Is the CCSD density matrix that of any state? Phosphine oxide (H₃PO) with P–O at 2.2 Å, (8e, 8o)

The model geometry is C3v, with these bond lengths in Å: P–O 1.49; each P–H 1.42. Angle: H1–P–H2 100°. From there P–O is set to 2.2 Å, the pieces moving rigidly. H is the Coulomb Hamiltonian of 8 electrons in the 8 natural orbitals of a ¹A′ CASSCF/cc-pVDZ solution, with 9 inner orbitals (7 a′, 2 a″) kept full. This finite model is defined by its integrals in double precision, and its lower bounds say nothing about the continuum.

Orbitals (Cs labels; main atomic weights):
1 (a′): σ(P–H); P 3s 50%, H 1s 36%
2 (a′): σ(P–H1); P 3p 45%, H1 1s 35%
3 (a″): σ(P–H2, P–H3); H2/H3 1s 53%, P 3p 45%
4 (a′): σ(P–O); P 3p 45%, O 2p 30%
5 (a′): σ*(P–O); O 2p 65%, P 3p 15%
6 (a′): σ*(P–H); H 1s 52%, P 3p 24%
7 (a′): σ*(P–H1); P 3p 49%, H1 1s 30%
8 (a″): σ*(P–H2, P–H3); P 3p 49%, H2/H3 1s 46%

The determinant Φ with occupations |22220000⟩ lies at −417.1798 hartree. E is H's lowest singlet eigenvalue, in millihartree (mEh) from there, and −E will be called the correlation energy. Which positivity conditions do the CCSD moments break, and does that take the CCSD energy below E?

Energy bounds are rounded outwards (lower ones down, upper ones up), and the Hartree–Fock, MP2, CCSD and CCSD(T) energies towards E. The bounds' gaps, and the percentages that follow, come from the printed numbers.

⟨H⟩ is linear in the one- and two-electron density matrices (the moments), so its minimum under conditions that every state obeys is a lower bound, here certified in interval arithmetic. The minimizing moments are called the optimum. With annihilators a, occupations n = a†a and their total N, ⟨B†B⟩ ≥ 0 for any linear combination B of monomials aa (D), a†a† (Q) or a†a (G). For aaa (T1) or a†aa (T2), the three-electron terms cancel in ⟨B†B + BB†⟩ ≥ 0. The moments are spin-invariant, and obey the sum rules ⟨X(N − 8)⟩ = ⟨XS_z⟩ = 0 for X = 1 or a†a.

Full CI (924 ¹A′ functions) gives a state Ψ with the leading weights |22220000⟩ 0.927, |22202000⟩ 0.037, |20220020⟩ 0.0040, |22020002⟩ 0.0040, |11220110⟩ 0.0029, |12120101⟩ 0.0029. Ψ proves E ≤ −81.362 and is numerically exact, so a lower bound's gap to that is its own slack. MP2, CCSD (iterated from the CISD amplitudes) and CCSD(T) are floating-point values for the same H, on the restricted Hartree–Fock solution that Φ relaxes to. Its HOMO–LUMO gap is 0.60 hartree. In mEh from Φ, it lies at −1.516, MP2 at −53.398, CCSD at −80.668 and CCSD(T) at −81.118.

The CCSD moments are symmetrized matrix elements between its left (Λ) and right states. They obey the sum rules and give its energy, but since the two states differ, squares need not be positive. Like the optima, they are uncertified. In this selection, n with no arrow counts both spins, and S is an orbital's spin.
rounded mean of | Ψ | CCSD | DQG+T1+T2 | DQG
n₁ | 1.985 | 1.986 | 1.985 | 1.975
n₂, n₃ | 1.974 | 1.975 | 1.974 | 1.970
n₄ | 1.917 | 1.919 | 1.917 | 1.915
n₅ | 0.082 | 0.080 | 0.083 | 0.085
n₆ | 0.023 | 0.022 | 0.023 | 0.029
n₇, n₈ | 0.022 | 0.021 | 0.022 | 0.028
a†₅↑a†₅↓a₄↓a₄↑ | −0.191 | −0.189 | −0.191 | −0.196
a†₇↑a†₇↓a₂↓a₂↑ | −0.065 | −0.065 | −0.065 | −0.073
a†₆↑a†₆↓a₂↓a₂↑ | −0.036 | −0.036 | −0.037 | −0.047
S₆·S₇ | −0.004 | −0.004 | −0.004 | −0.001

An eigenvalue is the least value of a condition's mean square over B with coefficients of norm 1. For the CCSD moments:
condition | eigenvalue | its operator B
D | −0.00006 | 0.60 a₆↓a₅↑ − 0.60 a₆↑a₅↓ + 0.45 a₅↓a₅↑ + 0.26 a₆↓a₆↑ + 0.11 a₄↓a₄↑ + …
Q | −0.00005 | 0.48 a†₁↑a†₃↓ − 0.48 a†₁↓a†₃↑ − 0.40 a†₃↑a†₄↓ + 0.40 a†₃↓a†₄↑ + 0.32 a†₂↑a†₃↓ + …
G | −0.00010 | 0.35 a†₄↑a₅↑ + 0.35 a†₄↓a₅↓ + 0.31 a†₂↑a₇↑ + 0.31 a†₂↓a₇↓ − 0.31 a†₃↑a₈↑ + …
T1 | above −10⁻⁵ | –
T2 | −0.00011 | 0.39 n₅↑a₄↑ − 0.33 n₄↓a₄↑ + 0.32 n₅↓a₄↑ + 0.21 n₆↑a₄↑ − 0.21 a†₄↓a₅↓a₅↑ + …

CCSD violates D, for example on orbitals 1 [σ(P–H)], 4 [σ(P–O)], 5 [σ*(P–O)] and 6 [σ*(P–H)]. Take B₁ = a₄↑a₁↑ and B₂ = a₆↑a₅↑.
rounded mean of | Ψ | CCSD
B₁†B₁ = n₁↑n₄↑ | 0.951618 | 0.952612
B₂†B₂ = n₅↑n₆↑ | 0.000563 | 0.000086
B₁†B₂ = a†₁↑a†₄↑a₆↑a₅↑ | 0.009774 | 0.009261
In the last column the cross term's size exceeds the Cauchy–Schwarz limit √(0.952612×0.000086) = 0.009051. For B = B₁ − 91B₂, ⟨B†B⟩ = 0.952612 + 8281×0.000086 − 182×0.009261 = −0.020724, against 3.834953 in Ψ.

CCSD violates Q, for example on orbitals 1 [σ(P–H)], 4 [σ(P–O)], 5 [σ*(P–O)] and 6 [σ*(P–H)]. Take B₁ = a†₅↑a†₆↑ and B₂ = a†₁↑a†₄↑.
rounded mean of | Ψ | CCSD
B₁†B₁ = (1−n₅↑)(1−n₆↑) = 1 − n₅↑ − n₆↑ + n₅↑n₆↑ | 0.947986 | 0.948996
B₂†B₂ = (1−n₁↑)(1−n₄↑) = 1 − n₁↑ − n₄↑ + n₁↑n₄↑ | 0.000400 | 0.000087
B₁†B₂ = a₆↑a₅↑a†₁↑a†₄↑ = a†₁↑a†₄↑a₆↑a₅↑ | 0.009774 | 0.009261
In the last column the cross term's size exceeds the Cauchy–Schwarz limit √(0.948996×0.000087) = 0.009086. For B = B₁ − 92B₂, ⟨B†B⟩ = 0.948996 + 8464×0.000087 − 184×0.009261 = −0.018660, against 2.535170 in Ψ.

The lower bounds L are:
conditions | L | gap over −E | seconds
DQ | −208.187 | 156% | 0.2
DQG | −96.329 | 18% | 0.3
DQG+T1 | −84.378 | 3.7% | 0.6
DQG+T1+T2 | −81.523 | 0.20% | 4.3
Each comes with an identity ⟨H⟩ − L = a sum of squares, which holds for any moments that obey the sum rules. Split by condition, the certificates found give, in mEh:
certificate | moments | D | Q | G | T1 | T2 | rounding | ⟨H⟩ − L
DQ | Ψ | 58.542 | 68.282 | – | – | – | 0.001 | 126.825
DQ | CCSD | 59.022 | 68.498 | – | – | – | −0.001 | 127.519
DQG | Ψ | 2.256 | 3.344 | 9.365 | – | – | 0.002 | 14.967
DQG | CCSD | 2.335 | 3.375 | 9.951 | – | – | 0.000 | 15.661
DQG+T1 | Ψ | 0.045 | 0.108 | 0.623 | 2.239 | – | 0.001 | 3.016
DQG+T1 | CCSD | 0.094 | 0.162 | 0.999 | 2.455 | – | 0.000 | 3.710
DQG+T1+T2 | Ψ | 0.008 | 0.008 | 0.027 | 0.000 | 0.117 | 0.001 | 0.161
DQG+T1+T2 | CCSD | 0.034 | 0.035 | 0.110 | 0.000 | 0.676 | 0.000 | 0.855

CCSD is at least 0.694 mEh above E (about 0.85% of −E), although no state has its moments. CCSD(T) is at least 0.244 mEh above E (about 0.30% of −E). MP2 is at least 27.964 mEh above E (about 34% of −E).